Two bosons in a one-dimensional trap with a point barrier

Two identical bosons A of mass 1 move on a continuous line, each in a harmonic trap with ħ = ω = 1, at whose centre sits a fixed point barrier B. Pairs repel by gδ(x − x′), with g(AA) = 5 and g(AB) = 10. E is the second level of even parity.

Bounds are rounded outwards (lower ones down, upper ones up). Gaps come from the printed numbers.

In mass-scaled coordinates this is a plane oscillator, where a pair of reduced mass μ makes a δ line of strength γ = g√μ: 5√(1/2) = 3.5355 for AA and 10√1 = 10.000 for AB. Each ordering fills a wedge of angle φ, with cos²φ = (1/2) × 1/1² = 1/2 (45.00°) for AAB and φ = 90° for ABA. Free levels are 1, 3, 3, 5, 5, 5, 7, 7, …, and hard cores on all three pairs give 1 + 180°/45.00° in AAB, so 3 ≤ E ≤ 5.

In the free states with (2, 0) and (0, 2) quanta along and across AA, √π V = 3.5355 × [[1, 0], [0, 1/2]] + 2 × 10.000 × [[3/8, 3/8], [3/8, 3/8]] ≈ [[11.036, 7.500], [7.500, 9.268]], with eigenvalues 2.600 and 17.704, so first order estimates 3 + 2.600/√π = 4.467.

Weinstein weakens each line by letting it act on only n Hermite modes. With G their free resolvent, each negative eigenvalue of 1/γ + G(ε) is a level lifted above ε. Take ε = 3.17 and the mode exp(−x²/2), which leaves 2.67 for the motion across. On one line G = Γ(−1.085)/2Γ(−0.585) = −1.56901. Between lines √π G = Σⱼ C(2j, j) 4⁻ʲ cos²ʲφ/(2j + 1 − ε):
AA and AB: −1/2.17 − (1/4)/0.17 + (3/32)/1.83 + (5/128)/3.83 + (35/2048)/5.83 + …, so the whole series gives G = −1.05249
AB and the other AB: −1/2.17, so G = −0.26000.
On AA and the normalized sum of the AB modes (whose coupling to AA gains √2), 1/γ + G = [[0.28284 − 1.56901, −1.48845], [−1.48845, 0.10000 − 1.56901 − 0.26000]], with eigenvalues −3.01 and −0.0028. Of three free levels under 3.17, one can stay, so E ≥ 3.17. At 3.22, [[−0.899, −1.212], [−1.212, −1.336]] lifts one of three, too few.

Rayleigh–Ritz with polynomials in each wedge's polar coordinates gives upper bounds. Gaps are relative to the shift from 3, about 1.21.
n | trial functions | lower | upper | gap | time
1 | hard cores | 3.17 | 5.00 | 151% | 70 ms
2 | 15 | 4.18 | 4.33 | 12% | 80 ms
4 | 45 | 4.21386 | 4.21413 | 0.022% | 90 ms
8 | 91 | 4.214035 | 4.214108 | 0.0060% | 0.14 s
16 | 191 | 4.214084 | 4.214107 | 0.0019% | 0.27 s
32 | 305 | 4.2140997 | 4.2141070 | 0.00060% | 0.67 s
So 4.2140997 ≤ E ≤ 4.2141070. Eight modes give 3.000 without AA (whose trial ⟨V⟩ is 0.493) and 3.607 without AB (whose trial ⟨V⟩ is 0.109).

The same methods enclose the other low levels of this symmetry.
level | free | bounds (lower at n = 8) | all cores hard
lowest | 1 | [2.88538, 2.88623] | 1 + 180°/90.00° ≈ 3.000 in ABA
third | 3 | [4.8550, 4.8580] | 3 + 180°/90.00° ≈ 5.000 in ABA
fourth | 5 | [6.12210, 6.12238] | 3 + 180°/45.00° ≈ 7.000 in AAB
fifth | 5 | [6.8209, 6.8228] | 5 + 180°/90.00° ≈ 7.000 in ABA
sixth | 5 | [6.8299, 6.8353] | 1 + 540°/90.00° ≈ 7.000 in ABA

Scaling all couplings:
g(AA), g(AB) | lower at n = 16 | upper
0.5, 1 | 3.1428004 | 3.1428048
2.5, 5 | 3.762370 | 3.762433
10, 20 | 4.5623415 | 4.5623458
50, 100 | 4.9069167 | 4.9069173